A quantum dot of twelve unit cubes in two layers

Layer 1:
· A · ·
B C D E
· F G ·

Layer 2:
· · H ·
I J K ·
· L · ·

Layers are stacked along z, with x to the right and y up the page. Bound the lowest eigenvalue λ of the continuum −∇² in the union of A to L, with ψ = 0 on its surface. Where is the coarse lower bound's slack?

Bounds are rounded outwards (lower ones down, upper ones up). Gaps come from the printed bounds.

Enlarging the dot lowers λ, so the enclosing 4×3×2 box gives λ ≥ π²(1/16 + 1/9 + 1/4) ≥ 4.180. The ball of the same volume 12, with a radius just under 1.4203, lies lower too (Faber–Krahn), so λ ≥ π²/1.4203² ≥ 4.892. Along a wall-to-wall chord of length ℓ, the kinetic energy is at least π²/ℓ² per unit probability. Summed over the axis-parallel chords through a point, 1/ℓ² is 1/16 + 1/9 + 1/4 = 61/144 in C; 1/16 + 1/4 + 1/4 = 9/16 in D; 1/9 + 1/4 + 1/4 = 11/18 in F, J and K; 1/16 + 1/4 + 1 = 21/16 in B; 1/9 + 1/4 + 1 = 49/36 in I; 1/4 + 1/4 + 1 = 3/2 in G and L; and no less in A, E and H. So λ ≥ 61π²/144 ≥ 4.180.

A plane section, which costs at least its own lowest level (certified separately), can replace two of the chords. Each cube then pays for its section and for the chord normal to it.

normal | sections and their lower bounds | a cheapest cube | λ ≥
x | ACFJL 4.69; DGHK 8.58; BI 12.33; E 19.73 | C: 4.69 + π²/16 | 5.30
y | BCDEIJK 3.49; FGL 9.58; A, H 19.73 | C: 3.49 + π²/9 | 4.58
z | ABCDEFG 4.14; HIJKL 7.68 | B: 4.14 + π²/4 | 6.60

The inscribed 3×1×2 box BCDIJK gives λ ≤ 49π²/36 ≤ 13.44. A better trial state mixes the normalized ground states of four boxes, each extended by zero: u₁ on BCDIJK (3×1×2, level 13.44), u₂ on CDFG (2×2×1, level 14.81), u₃ on CFJL (1×2×2, level 14.81) and u₄ on BCDE (4×1×1, level 20.36). Where they overlap, (∫uᵢuⱼ, ∫∇uᵢ·∇uⱼ) is (0.291, 1.77) for u₁u₂; (0.429, 2.60) for u₁u₃; (0.535, 6.92) for u₁u₄; (0.360, 2.67) for u₂u₃; (0.510, 6.59) for u₂u₄; (0.209, 1.15) for u₃u₄. These are rounded to the safe side, and ψ = 10u₁ + 6u₂ + 7u₃ − u₄ has ∫ψ² ≥ 291.474 and ∫|∇ψ|² ≤ 3190.31, so λ ≤ 10.95.

Hersch's method gives each shared face its own number p, and adds p∫ψ² over that face to the energy on one side and −p∫ψ² on the other, which changes nothing in total. Each cube then separates into intervals with these Robin coefficients at their ends (∞ at walls), and λ is at least the lowest cube's level. The table gives each interval's two coefficients and its ground state, with rounded constants and coordinates measured within the cube, and adds up the exact levels, each rounded down.

cube | x ends: ground state | y | z | level ≥
A | (∞, ∞): sin(πx) | (−3.4, ∞): sinh(3.39(1−y)) | (∞, ∞): sin(πz) | 9.86 − 11.51 + 9.86 = 8.21
B | (∞, −2.2): sinh(2.14x) | (∞, ∞): sin(πy) | (∞, 0.3): sin(1.74z) | −4.58 + 9.86 + 3.03 = 8.31
C | (2.2, 0.8): cos(1.48x − 0.98) | (0.9, 3.4): sin(1.63(1−y) + 0.45) | (∞, 0.5): sin(1.84z) | 2.17 + 2.65 + 3.37 = 8.19
D | (−0.8, 3.4): sinh(0.254(1−x) + 0.075) | (1.4, ∞): sin(2.15(1−y)) | (∞, 0.7): sin(1.92z) | −0.07 + 4.61 + 3.68 = 8.22
E | (−3.4, ∞): sinh(3.39(1−x)) | (∞, ∞): sin(πy) | (∞, ∞): sin(πz) | −11.51 + 9.86 + 9.86 = 8.21
F | (∞, 1.1): sin(2.06x) | (∞, −0.9): sin(0.542y) | (∞, 0.7): sin(1.92z) | 4.24 + 0.29 + 3.68 = 8.21
G | (−1.1, ∞): sinh(0.553(1−x)) | (∞, −1.4): sinh(1.14y) | (∞, ∞): sin(πz) | −0.31 − 1.31 + 9.86 = 8.24
H | (∞, ∞): sin(πx) | (−3.4, ∞): sinh(3.39(1−y)) | (∞, ∞): sin(πz) | 9.86 − 11.51 + 9.86 = 8.21
I | (∞, −1.9): sinh(1.80x) | (∞, ∞): sin(πy) | (−0.3, ∞): sin(1.35(1−z)) | −3.24 + 9.86 + 1.82 = 8.44
J | (1.9, 0.6): cos(1.36x − 0.95) | (1.7, ∞): sin(2.22(1−y)) | (−0.5, ∞): sin(1.17(1−z)) | 1.85 + 4.94 + 1.35 = 8.14
K | (−0.6, ∞): sin(1.05(1−x)) | (∞, 3.4): sin(2.51y) | (−0.7, ∞): sin(0.921(1−z)) | 1.10 + 6.28 + 0.84 = 8.22
L | (∞, ∞): sin(πx) | (∞, −1.7): sinh(1.55y) | (−0.7, ∞): sin(0.921(1−z)) | 9.86 − 2.42 + 0.84 = 8.28

Hence λ ≥ 8.14, set by J, which beats the planes' 6.60. Subdividing tightens this. Each row below uses the optimal p on its grid for the lower bound, and Rayleigh–Ritz with piecewise triquadratic functions for the upper one. Graded parts grow as 1:3:5 from both ends.

parts per side | numbers p | functions | lower | upper | gap/upper | time
1 | 15 | 31 | 8.22 | 9.62 | 15% | 10 ms
2 equal | 204 | 471 | 8.51 | 9.39 | 9.4% | 40 ms
4 equal | 1968 | 4879 | 8.84 | 9.29 | 4.8% | 0.5 s
4 graded | 1968 | 4879 | 8.96 | 9.26 | 3.2% | 0.4 s
6 graded | 7020 | 17831 | 9.08 | 9.24 | 1.7% | 2.8 s

With undivided cubes, the best p makes all 12 levels equal, and their Lagrange multipliers act as probabilities. On the best trial state the 12 inequalities have a total slack of 9.24 − 8.22 ≈ 1.0. The shares, uncertified, are:

cube | multiplier | trial probability | slack
C | 31.1% | 35.7% | 26.6%
J | 20.8% | 21.4% | 19.8%
D | 13.2% | 12.1% | 14.7%
F | 10.6% | 11.1% | 12.6%
K | 7.9% | 5.6% | 13.5%
L | 5.6% | 5.0% | 3.4%
G | 4.3% | 3.3% | 3.5%
B | 2.5% | 2.7% | 1.5%
I | 2.0% | 2.1% | 1.1%
A | 1.1% | 0.8% | 2.2%
H | 0.7% | 0.1% | 0.8%
E | 0.2% | 0.1% | 0.3%